Low levels of a Coulomb-plus-square-root potential for bottomonium, bounded by tangent power laws

In the continuum in three dimensions, H = −0.2∇² + V(r), in GeV and GeV⁻¹, for two quarks of mass 5, with V(r) = −0.35/r + 0.7√r. A level (n,ℓ) has n radial nodes and angular momentum ℓ. Bound (0,0), (0,1), (1,0), (0,2), (1,1), (2,0), (1,2), (1,3) and (3,0), with errors relative to each level's kinetic energy.

Bounds are rounded outwards (lower ones down, upper ones up). Errors and gaps come from the printed numbers.

Here V′ = 0.35/r² + 0.35/√r is positive, and V″ = −0.7/r³ − 0.175/r^(3/2). If V is a convex function of h(r), each tangent c + a h lies below V and bounds every level from below, by min–max. Concavity gives upper bounds. Any contact radius t is valid. The tables round the best t, and give the tangent's a and c, the level in the potential a h, and the bound that results. Errors are measured from the middle of the node count's intervals, in the last table.

For h = −1/r, rV″ + 2V′ = 0.525/√r is positive, so V is convex in h. Then a = 0.35(1 + t^(3/2)) and c = 1.05√t. The Coulomb levels give E ≥ c − 1.25a²/N², with N = n + ℓ + 1. This is best where t³V′ = 0.35(t + t^(5/2)) equals 0.4N².
level | N | t | a | c | level of a h | lower | error
(0,0) | 1 | 0.71 | 0.55939 | 0.8847 | −0.3911 | 0.493 | 22%
(0,1) | 2 | 1.56 | 1.032 | 1.3114 | −0.3328 | 0.978 | 19%
(1,0) | 2 | 1.56 | 1.032 | 1.3114 | −0.3328 | 0.978 | 49%
(0,2) | 3 | 2.3 | 1.5708 | 1.5924 | −0.3427 | 1.249 | 15%
(1,1) | 3 | 2.3 | 1.5708 | 1.5924 | −0.3427 | 1.249 | 42%
(2,0) | 3 | 2.3 | 1.5708 | 1.5924 | −0.3427 | 1.249 | 62%
(1,2) | 4 | 3 | 2.1687 | 1.8187 | −0.3674 | 1.451 | 34%
(1,3) | 5 | 3.6 | 2.7407 | 1.9922 | −0.3756 | 1.616 | 29%
(3,0) | 4 | 3 | 2.1687 | 1.8187 | −0.3674 | 1.451 | 69%

For h = r², rV″ − V′ = −1.05/r² − 0.525/√r is negative, so V is concave in h. Then a = 0.175(1/t³ + 1/t^(3/2)) and c = 0.525(√t − 1/t). The oscillator gives E ≤ c + M√(0.2a), with M = 4n + 2ℓ + 3. This is best where t³V′ = 0.35(t + t^(5/2)) equals 0.1M².
level | M | t | a | c | level of a h | upper | error
(0,0) | 3 | 1.15 | 0.2570 | 0.1065 | 0.6801 | 0.787 | 48%
(0,1) | 5 | 1.93 | 0.08961 | 0.4573 | 0.6694 | 1.127 | 24%
(1,0) | 7 | 2.6 | 0.05170 | 0.6446 | 0.7118 | 1.357 | 51%
(0,2) | 7 | 2.6 | 0.05170 | 0.6446 | 0.7118 | 1.357 | 15%
(1,1) | 9 | 3.3 | 0.03406 | 0.7946 | 0.7428 | 1.538 | 35%
(2,0) | 11 | 3.9 | 0.02567 | 0.9022 | 0.7882 | 1.691 | 48%
(1,2) | 11 | 3.9 | 0.02567 | 0.9022 | 0.7882 | 1.691 | 27%
(1,3) | 13 | 4.5 | 0.020253 | 0.9970 | 0.8274 | 1.825 | 22%
(3,0) | 15 | 5.1 | 0.016514 | 1.0827 | 0.8620 | 1.945 | 46%

For h = √r, rV″ + V′/2 = −0.525/r² is negative, so V is concave in h. Then a = 0.7/t^(3/2) + 0.7 and c = −1.05/t. By scaling, E ≤ c + 0.2ε(5a)^(4/5), where ε is a node-count bound for −∇² + √r.
level | ε | t | a | c | level of a h | upper | error
(0,0) | 1.8334 | 0.98 | 1.4215 | −1.0714 | 1.7606 | 0.690 | 25%
(0,1) | 2.3005 | 1.78 | 0.99476 | −0.5899 | 1.6604 | 1.071 | 7.6%
(1,0) | 2.5507 | 2.3 | 0.90068 | −0.4565 | 1.7003 | 1.244 | 21%
(0,2) | 2.6576 | 2.5 | 0.87709 | −0.4200 | 1.7343 | 1.315 | 3.5%
(1,1) | 2.8544 | 2.9 | 0.841743 | −0.3621 | 1.8025 | 1.441 | 9.4%
(2,0) | 3.0512 | 3.4 | 0.81166 | −0.3088 | 1.8714 | 1.563 | 16%
(1,2) | 3.1204 | 3.6 | 0.80248 | −0.2917 | 1.8965 | 1.605 | 5.2%
(1,3) | 3.3576 | 4.2 | 0.78133 | −0.2500 | 1.9976 | 1.748 | 3.4%
(3,0) | 3.4522 | 4.4 | 0.77584 | −0.2386 | 2.0423 | 1.804 | 13%

A validated node count gives the true levels. They are shown with the gap between the best bounds above, the uncertified kinetic energy and mean radius, and the local power 1 + rV″/V′ there:
level | E between | envelope gap | ⟨T⟩ | ⟨r⟩ | power
(0,0) | 0.5861 and 0.5862 | 47% | 0.418 | 0.979 | −0.26
(0,1) | 1.0449 and 1.0450 | 27% | 0.345 | 1.82 | 0.07
(1,0) | 1.1646 and 1.1647 | 70% | 0.380 | 2.30 | 0.17
(0,2) | 1.3025 and 1.3026 | 19% | 0.352 | 2.55 | 0.20
(1,1) | 1.4056 and 1.4057 | 51% | 0.376 | 3.04 | 0.26
(2,0) | 1.4982 and 1.4983 | 78% | 0.403 | 3.49 | 0.30
(1,2) | 1.5847 and 1.5848 | 40% | 0.389 | 3.69 | 0.31
(1,3) | 1.7342 and 1.7343 | 33% | 0.406 | 4.31 | 0.35
(3,0) | 1.7483 and 1.7484 | 82% | 0.432 | 4.60 | 0.36

Of the eight steps between these levels in order of energy, the envelopes prove (0,0) < (0,1), (1,0) < (0,2) and (1,2) < (1,3). Convexity in −1/r itself (Baumgartner–Grosse–Martin) puts (1,0) above (0,1), (1,1) above (0,2) and (2,0) above (1,1), in fact by 0.12, 0.10 and 0.093. Concavity in r² puts (1,0) below (0,2) and (2,0) below (1,2), in fact by 0.14 and 0.087.